Bazley's matrices for the lowest S state of two particles of masses 2 and 1 around a charge 6

In the continuum, with a fixed nucleus, in units of 1/6 bohr and 36 hartree,
H = p₁²/4 + p₂²/2 − 1/r₁ − 1/r₂ + 1/(6r₁₂).
Bound E, the bottom of the spectrum with L = 0 and even parity.

Final and intermediate bounds are rounded outwards (lower ones down, upper ones up), with their coefficients rounded in the safe direction. Gaps come from the printed bounds.

1. No repulsion. The lowest S levels Eₖ are −3/2 (1s1s), −9/8 (1s2s), −19/18 (1s3s) and −33/32 (1s4s), with the continuum at −1, so E ≥ −1.5. The radial functions, before normalizing, are
1s of particle 1: e^(−2r); 1s of particle 2: e^(−r); 2s of particle 2: (2 − r)e^(−r/2); 3s of particle 2: (27 − 18r + 2r²)e^(−r/3).

2. The matrix B of r₁₂. With x < y the two radii, r₁₂'s Legendre series contains (x²/(3y) + y)P₀. Call the radial integrals Dₖ. For example, particle 1's 1s cloud, spherically averaged, lies at a mean distance r + 1/(4r) − (1/(4r) + 1/4)e^(−4r) from a point at radius r.
B₁₁ = D₀ = 185/108
B₁₂ = D₀ ≈ −0.518977
B₂₂ = D₀ = 6.05816
B₁₃ = D₀ ≈ −0.223351
B₂₃ = D₀ ≈ −1.83543
B₃₃ = D₀ ≈ 13.5265

3. Projecting the repulsion. On any span of these states, 1/(6r₁₂) ≥ B⁻¹/6 by Cauchy–Schwarz, while states outside it keep at least the next bare level. With 1s1s alone, B₁₁ ≤ 1.7130 gives E ≥ min(−3/2 + 1/(6·1.7130), −9/8) ≥ −1.40271.
For more states, let M = 6B + diag(1/(Eₖ − e)). By Sylvester's law of inertia, the projected operator has as many levels below e as there are Eₖ < e, less the number of M's negative pivots. Each M below comes from the rounded B, and its pivots have the same signs with the exact B.
With 1s2s added, at e = −1.40036, above one bare level, M ≈ [0.24165, −3.113862; −3.113862, 39.98057] has pivots 0.24, −0.14. So E ≥ −1.40036.
With 1s3s added, at e = −1.39976, above one bare level, M ≈ [0.30172, −3.113862, −1.340106; −3.113862, 39.98850, −11.01258; −1.340106, −11.01258, 84.0643] has pivots 0.30, 7.85, −0.49. So E ≥ −1.39976.
Likewise, at e = −1.09546, above two bare levels, M ≈ [7.80583, −3.113862, −1.340106; −3.113862, 2.49656, −11.01258; −1.340106, −11.01258, 106.2189] has pivots 7.81, 1.25, −0.31, so the second S level is at least −1.09546.

4. A trial state. Couple the orbitals e^(−11r) (s) and e^(−5r) (s), which have ⟨p²⟩ = 121 and 25, and ⟨1/r⟩ = 11 and 5.
The first has the potential 1/r − (1/r + 11)e^(−22r), which over the second's radial density 500r²e^(−10r) gives F⁰ ≈ 5 − 0.48828 − 0.33569 = 4.17603.
Multiplying the exponents by t gives ⟨H⟩ ≤ 42.75t² − 15.30399t, whose minimum at t ≈ 0.1790 proves E ≤ −1.36966.

Result: −1.39976 ≤ E ≤ −1.36966. Relative to the trial energy's rise above step 1, 0.13034, the gaps are 25.4% (one state), 23.6% (two states) and 23.1% (three states). A large basis gives −1.37114 (uncertified), 0.02862 above the lower bound and 0.00148 below the upper. Removing the outer particle within this sector takes between 13.3 and 14.4 hartrees.